Bounds from closed walks for the attractive Hubbard model on a chain with four-rings and six sites per cell at n = 1

Spin-½ electrons move on an infinite one-dimensional lattice with sites A, B, C, D, E and F in each cell. Each cell's bonds, with the far end's cell offset in brackets, are of three types:
  α: A–C, A–F, C–E, E–F, with t = 1
  β: A–D, B–E, with t = 1
  γ: A–E(1), with t = 1.5
Coordination numbers are 4 for A and E, 1 for B and D, and 2 for C and F.

  H = −Σ_bonds t T_ij + Σ_sites U d_i,

with T_ij = Σ_σ (c†_iσ c_jσ + h.c.), n_i = n_i↑ + n_i↓ and d_i = n_i↑ n_i↓. Here U = −6. There is n = 1 electron per site, and e is the ground-state energy per site. What do closed walks prove about e and ⟨d⟩?

Bounds are rounded outwards (lower ones down, upper ones up). Gaps come from the printed bounds, as does the percentage after “at least”, which is rounded down.

The Langer–Mattis bound. The lattice is bipartite, so averaging over particle–hole conjugation makes every ⟨n_iσ⟩ = ½. Then b_iσ = (2n_i,−σ − 1)c_iσ has {b, b†} = 1 and ⟨{c, b†}⟩ = 0, so c and b obey Pauli's principle as two orbitals would. Since d = (c†b + b†c)/4 + n_σ/2, H is quadratic in them apart from U/4 per site, and a level ε of the hopping matrix gives the block [[ε, −0.75], [−0.75, 0]] for each spin. Filling the negative levels gives
  e ≥ −1.5 − avg √(ε² + 2.25),
where avg is the mean over that matrix's spectrum. The Fermi sea in a staggered potential ±Δ, averaged over its sign, has ⟨d_i⟩ = ¼ + m_i², m_i being its staggered shift of ⟨n_i↑⟩. With |U|m² ≥ 2Δm − Δ²/|U|,
  e ≤ −1.5 + Δ²/6 − avg √(ε² + Δ²).

At wave number k the levels solve ε⁶ − 8.25ε⁴ + (6 cos k)ε³ + 5ε² = 0. Let w count the walks of j steps to each site, weighted by the product of their t. Then Σw², averaged over the start, is M_2j = avg ε^2j.
  From A (and likewise E), by j:
    1: 1.5 on E(1); 1 on C, D, F. Σw² = 5.25.
    2: 5.25 on A; 2 on E; 1.5 on B(1), C(1), F(1). Σw² = 38.3125.
    3: 12.375 on E(1); 7.25 on C, F; 5.25 on D; 3 on A(−1), A(1); 2 on B. Σw² ≈ 307.83.
    4: 38.3125 on A; 21 on E; 15.375 on C(1), F(1); 12.375 on B(1); 4.5 on E(2); 3 on C(−1), D(−1), F(−1), D(1). Σw² ≈ 2591.0.
  From B (and likewise D), by j:
    1: 1 on E. Σw² = 1.
    2: 1.5 on A(−1); 1 on B, C, F. Σw² = 5.25.
    3: 5.25 on E; 2 on A; 1.5 on C(−1), D(−1), F(−1). Σw² = 38.3125.
    4: 12.375 on A(−1); 7.25 on C, F; 5.25 on B; 3 on E(−1), E(1); 2 on D. Σw² ≈ 307.83.
    5: 38.3125 on E; 21 on A; 15.375 on C(−1), F(−1); 12.375 on D(−1); 4.5 on A(−2); 3 on B(−1), B(1), C(1), F(1). Σw² ≈ 2591.0.
  From C (and likewise F), by j:
    1: 1 on A, E. Σw² = 2.
    2: 2 on C, F; 1.5 on A(−1), E(1); 1 on B, D. Σw² = 14.5.
    3: 7.25 on A, E; 1.5 on C(−1), D(−1), F(−1), B(1), C(1), F(1). Σw² = 118.625.
    4: 15.375 on A(−1), E(1); 14.5 on C, F; 7.25 on B, D; 3 on E(−1), A(1). Σw² ≈ 1016.4.
    5: 59.3125 on A, E; 18.375 on C(−1), F(−1), C(1), F(1); 15.375 on D(−1), B(1); 4.5 on A(−2), E(2); 3 on B(−1), D(1). Σw² ≈ 8917.8.
Carried on to j = 6, this gives M_2 = (2 × 5.25 + 2 × 1 + 2 × 2)/6 = 2.75, M_4 = (2 × 38.3125 + 2 × 5.25 + 2 × 14.5)/6 = 929/48, M_6 ≈ 154.92, M_8 ≈ 1305.1, M_10 ≈ 11317 and M_12 ≈ 100010. Numbers marked ≈ are rounded from exact fractions, which the later steps use.

In x = ε², the square root has negative even derivatives and positive odd ones. So Gauss's quadrature overestimates its mean, and Radau's, with an extra node at x = 0, underestimates it.
  One Gauss node, at M_2: e ≥ −1.5 − √(2.75 + 2.25) ≥ −3.7361.
  One Radau node, at M_4/M_2 = 929/132 with weight M_2²/M_4 = 363/929, and Δ = 2.7: −1.5 + 1.215 − (566/929) × 2.7 − (363/929)√(929/132 + 7.29) gives e ≤ −3.4090.
More nodes are zeros of the orthogonal polynomials P_(j+1) = εP_j − a_j P_(j−1), with a_j = 2.75, 283/66, 14818/9339, ≈2.8542, ≈2.3197, ≈2.5304. An equation with ≈ has rounded coefficients, and the nodes solve the exact one. Each sum is of weight × square root, and its bound is certified from unrounded values.
  Gauss, to M_6: 3396x² − 29289x + 14818 = 0 at 0.539696 and 8.084862; 0.707057 × 1.670238 + 0.292943 × 3.214788 ≈ 2.122703, so e ≥ −3.6228.
  Radau, to M_8, Δ = 2.6: 29636x² − 340185x + 724630 = 0 at 2.82570 and 8.65307; 0.50053 × 2.60000 + 0.26975 × 3.09608 + 0.22972 × 3.92595 ≈ 3.03841, so e ≤ −3.4117.
  Gauss, to M_10: x³ − 13.798x² + 44.457x − 10.122 ≈ 0 at 0.246139, 4.586430 and 8.965872; 0.613184 × 1.579917 + 0.198443 × 2.614657 + 0.188373 × 3.349011 ≈ 2.118503, so e ≥ −3.6186.
  Radau, to M_12, Δ = 2.6: x³ − 16.329x² + 73.503x − 71.992 ≈ 0 at 1.35178, 5.80898 and 9.16806; 0.43016 × 2.60000 + 0.24442 × 2.84812 + 0.16786 × 3.54528 + 0.15756 × 3.99100 ≈ 3.03849, so e ≤ −3.4118.
Walks of 16, 24 or 32 steps give −3.6182 ≤ e ≤ −3.4118, in <0.1 s. By Radau's rule the lower formula is at most −3.6181.

Anderson's bound instead spreads one cell of H − μN over equivalent terms of an operator h on the sites A0 C0 D0 E0 F0 E1, numbered from 1, and takes its lowest level over all particle numbers. Sites are named by position, so B1 is site B of cell 1. The best weights, at μ = −3, round to
  h = −3.16(T_12 + T_15)/2 − 0.84(T_24 + T_45)/2 − 2 T_13 − 1.5 T_16 − 11.63 d_1 + 0.44 d_4 − 0.81 d_6 − 12 d_3 − 12(d_2 + d_5)/2 + 5.82 n_1 − 0.22 n_4 + 0.4 n_6 + 6 n_3 + 6(n_2 + n_5)/2.
With 0, 1, 2, … electrons the lowest levels are about 0.00, −0.43, −2.89, −3.196, −3.196, −3.199, −3.200, −3.203, −3.204, −3.207, −2.90, −0.43, 0.00. The proved minimum gives e ≥ [−3.2067 − 3 × 6]/6 ≥ −3.5345. A separate certificate, not shown, has less rounded coefficients, and its own minimum over all particle numbers gives −3.5334.
Below, U varies, and the best bounds' gap is relative to U/2 minus the upper bound.
U | Langer–Mattis | cluster | upper bound | gap
−1.5 | −1.7333 | −1.7479 | −1.6391 | 11%
−3 | −2.3278 | −2.3020 | −2.1639 | 21%
−6 | −3.6182 | −3.5334 | −3.4118 | 30%
−12 | −6.3945 | −6.2901 | −6.2226 | 30%
−24 | −12.2191 | −12.1458 | −12.1137 | 28%
The cluster is better at U = −3, −6, −12 and −24. At large |U| the two formulas tend to U/2 − 5.5/|U| and U/2 − 2.75/|U|.

At U = −6, a matrix-product state of bond dimension 100 improves the upper bound to −3.4808, so at least 33% of the gap between the two 32-step bounds lies on the upper side. Thus −3.5334 ≤ e ≤ −3.4808. The lower bound comes from the separate certificate for the cluster. Since e is concave in U with slope ⟨d⟩, the chord to U = −3 gives ⟨d⟩ ≥ (−2.3020 + 3.4808)/3 ≥ 0.392, and that to U = −12 gives ⟨d⟩ ≤ (−3.4808 + 6.2901)/6 ≤ 0.469. Uncertified, the lower formula's slope is 0.445, and the best trial state has 0.441.